A two-dimensional donor with mass ratio 0.25, odd in x: from a local energy fitted at a few configurations to a proof

An electron moves in the xz plane at distance r from a charge 1 fixed at the origin, and at distance ρ from the z axis. Its mass is 0.25 along z and 1 across, so throughout, the z terms of ∇² and of products of gradients are divided by 0.25. E is the lowest level that is odd in x. In the crystal's effective atomic units
  H = −∇²/2 + V, with V = −1/r.
A large variational calculation gives E ≈ −0.147748 (computed), and the continuum for this symmetry starts at 0. The task is to prove a lower bound without a basis set.

The configurations are 0 ≤ ρ ≤ r. The lowest state is unique and has no nodes beyond those that its symmetry forces, so it is χ times a function of r and ρ², where χ = x. As ∇²χ = 0, ∇²(χf) = χΔf, where Δf = ∇²f + 2∇χ·∇f/χ. Then, off the axis,
  |∇r|² = 4 − 3ρ²/r², |∇ρ|² = 1, ∇r·∇ρ = ρ/r, Δr = 3/r + 3ρ²/r³, Δρ = 2/ρ.

The local energy of φ = χ exp(−S) is
  W = Hφ/φ = V + ΔS/2 − |∇S|²/2.
For any state ψ of this form, integration by parts gives ⟨ψ|H − W|ψ⟩ = ∫|∇ψ − ψ∇φ/φ|²/2 ≥ 0, so E ≥ inf W (Barta's inequality). Here S must be finite inside the region. It may have cusps, but no kink across a line, which would add a delta function to W. It is easy to choose the coefficients that maximize the lowest W on a sample of configurations, but that proves nothing, since the optimum tends to push W down wherever it is not sampled. So minimize W numerically to find a counterexample, a simple configuration where W is lower, add it to the sample, and optimize again. The coefficients are rounded one at a time, optimizing the rest again. Rounding can lower W a little. The final bound is a round number just below inf W, and its gap to E comes from the printed numbers. Where W can diverge, the constraint is that its leading coefficient is not negative. Limits are for ε → 0⁺.

Take S = αr + βρ²/r + γρ⁴/r³ + δ ln(10 + r), for which
  W = (3α + 6β − 2)/(2r) + (3α + β + 20γ)ρ²/(2r³) + 3(5γ − 3β)ρ⁴/(2r⁵) − 45γρ⁶/(2r⁷) + 3δ/(2r(10 + r)) + 3δρ²/(2r³(10 + r)) − 2δ/(10 + r)² + 3δρ²/(2r²(10 + r)²) − 2(α − βρ²/r² − 3γρ⁴/r⁴ + δ/(10 + r))² − (2βρ/r + 4γρ³/r³)²/2 − ρ(2βρ/r + 4γρ³/r³)(α − βρ²/r² − 3γρ⁴/r⁴ + δ/(10 + r))/r + 3ρ²(α − βρ²/r² − 3γρ⁴/r⁴ + δ/(10 + r))²/(2r²).
The last three terms of S were picked by scanning about 35 simple ones, with constants sized from the variational wave function. That scan already optimized S over all configurations, and proved E ≥ −0.171 with
  S = 0.23r + 0.26ρ²/r − 0.05ρ⁴/r³ + 1.4 ln(10 + r).
Here the coefficients are found again from a sample, and the known optimum's gap to E sets how finely to round, and when to stop.

Begin with a sample of typical configurations, drawn at random from the variational wave function and moved to the nearest points of a coarse grid:
  r = 4, ρ = 4 (perpendicular to the axis): W ≈ −0.25 + 0.75α − 0.25β − 1.25γ + 0.051δ − (0.707α + 0.707β + 0.707γ + 0.0505δ)²
  r = 1.4, ρ = 1 (at 46° to the axis): W ≈ −0.7143 + 1.618α + 1.488β + 2.904γ + 0.1324δ − (1.111α − 0.1078β − 0.3992γ + 0.09747δ)² − (0.8998β + 0.9181γ)²
  r = 2, ρ = 2 (perpendicular to the axis): W ≈ −0.5 + 1.5α − 0.5β − 2.5γ + 0.1215δ − (0.7071α + 0.7071β + 0.7071γ + 0.05893δ)²
  r = 5, ρ = 4 (at 53° to the axis): W ≈ −0.2 + 0.492α + 0.295β + 0.715γ + 0.0282δ − (1.02α − 0.0251β − 0.45γ + 0.068δ)² − (0.941β + 1.2γ)²
  r = 3, ρ = 1 (at 19° to the axis): W ≈ −0.3333 + 0.5556α + β + 0.3909γ + 0.03189δ − (1.354α − 0.06838β − 0.03191γ + 0.1042δ)² − (0.4642β + 0.1032γ)²

Round 1. The best coefficients for the sample are about δ = −8.7, γ = −0.017, β = 0.143 and α = 1.029, and the lowest W in it is then −0.135. That is above the computed E, so W must be lower somewhere else.
A counterexample is r = ε, ρ = ε (at the origin, perpendicular to the axis), where
  εW → 3α − β − 5γ + 0.3δ − 1.
With these coefficients that is −0.58, so W → −∞. Add it to the sample.

Round 2. The best coefficients for the sample are about δ = 0.61, γ = −0.039, β = 0.22 and α = 0.281, and the lowest W in it is then −0.149.
A counterexample is r = 1.07ε, ρ = ε (at the origin, at 69° to the axis), where
  εW tends to about 2.626α + 0.003449β − 0.5015γ + 0.2626δ − 0.9346.
With these coefficients that is −0.016, so W → −∞. Add it to the sample.

Round 3. The best coefficients for the sample are about δ = 0.25, γ = −0.035, β = 0.224 and α = 0.326, and the lowest W in it is then −0.149.
A counterexample is r = 1/ε, ρ = 0 (far away, along the axis), where
  W → −2α².
With these coefficients that is −0.213. Add it to the sample.

Round 4. The best coefficients for the sample are about δ = 0.75, γ = −0.038, β = 0.2214 and α = 0.2734, and the lowest W in it is then −0.149.
A counterexample is r = 5, ρ = 0 (along the axis), where
  W = −2α² − 4αδ/15 − 2δ²/225 + 0.3α + 0.6β + δ/90 − 0.2.
With these coefficients that is −0.186. Add it to the sample.

Round 5. The best coefficients for the sample are about δ = 1.8, γ = −0.048, β = 0.234 and α = 0.167, and the lowest W in it is then −0.154.
A counterexample is r = 1.11ε, ρ = ε (at the origin, at 64° to the axis), where
  εW tends to about 2.4481α + 0.39777β + 0.92548γ + 0.24481δ − 0.9009.
With these coefficients that is −0.0027, so W → −∞. Add it to the sample.

Round 6. The best coefficients for the sample are about δ = 1.9, γ = −0.048, β = 0.233 and α = 0.159, and the lowest W in it is then −0.155.
A counterexample is r = 0.33, ρ = 0.3 (at 65° to the axis), where
  W ≈ −3.03 + 8.302α + 1.029β + 2.08γ + 0.7966δ − (0.872α + 0.2272β − 0.2201γ + 0.08441δ)² − (0.8687β + 1.436γ)².
With these coefficients that is −0.206. Add it to the sample.

Round 7. The best coefficients for the sample are about δ = 2.4, γ = −0.047, β = 0.23 and α = 0.119, and the lowest W in it is then −0.155.
A counterexample is r = 1.2, ρ = 1 (at 56° to the axis), where
  W ≈ −0.8333 + 2.118α + 0.9809β + 2.522γ + 0.1815δ − (0.9789α + 0.02956β − 0.431γ + 0.08741δ)² − (0.9411β + 1.307γ)².
With these coefficients that is −0.188. Add it to the sample.

Round 8. The best coefficients for the sample are about δ = 1.7, γ = −0.049, β = 0.255 and α = 0.191, and the lowest W in it is then −0.157.
A counterexample is r = 2.2, ρ = 2 (at 65° to the axis), where
  W ≈ −0.4545 + 1.245α + 0.1544β + 0.312γ + 0.09697δ − (0.872α + 0.2272β − 0.2201γ + 0.07147δ)² − (0.8687β + 1.436γ)².
With these coefficients that is −0.178. Add it to the sample.

Round 9. The best coefficients for the sample are about δ = 0.79, γ = −0.055, β = 0.28 and α = 0.287, and the lowest W in it is then −0.168.
A counterexample is r = 10, ρ = 0 (along the axis), where
  W = −2α² − αδ/5 − δ²/200 + 3α/20 + 3β/10 + δ/400 − 1/10.
With these coefficients that is −0.184. Add it to the sample.

Round 10. The best coefficients for the sample are about δ = 1.5, γ = −0.053, β = 0.28 and α = 0.234, and the lowest W in it is then −0.168.
A counterexample is r = 3.3, ρ = 3 (at 65° to the axis), where
  W ≈ −0.303 + 0.83α + 0.103β + 0.208γ + 0.0581δ − (0.872α + 0.227β − 0.22γ + 0.0656δ)² − (0.869β + 1.44γ)².
With these coefficients that is −0.174. Add it to the sample.

Round 11. The best coefficients for the sample are about δ = 1.2, γ = −0.049, β = 0.26 and α = 0.245, and the lowest W in it is then −0.169.
A counterexample is r = 7, ρ = 0 (along the axis), where
  W = −2α² − 4αδ/17 − 2δ²/289 + 3α/14 + 3β/7 + 23δ/4046 − 1/7.
With these coefficients that is −0.1713. Add it to the sample.

Round 12. The best coefficients for the sample are about δ = 1.4, γ = −0.045, β = 0.25 and α = 0.2246, and the lowest W in it is then −0.169.
No configuration is much lower now. With S = 0.2246r + 0.25ρ²/r − 0.045ρ⁴/r³ + 1.4 ln(10 + r), the inequality W ≥ −0.17, with its denominators cleared, was verified rigorously for all configurations by Bernstein subdivision. That proves E ≥ −0.17, which leaves a gap of 0.022 to the computed E. This bound is better than the −0.171 that the scan had already proved. Without rounding, the lowest W in the sample could reach −0.169 (computed). So no coefficients can give more than about that, and the rest of the gap needs more terms.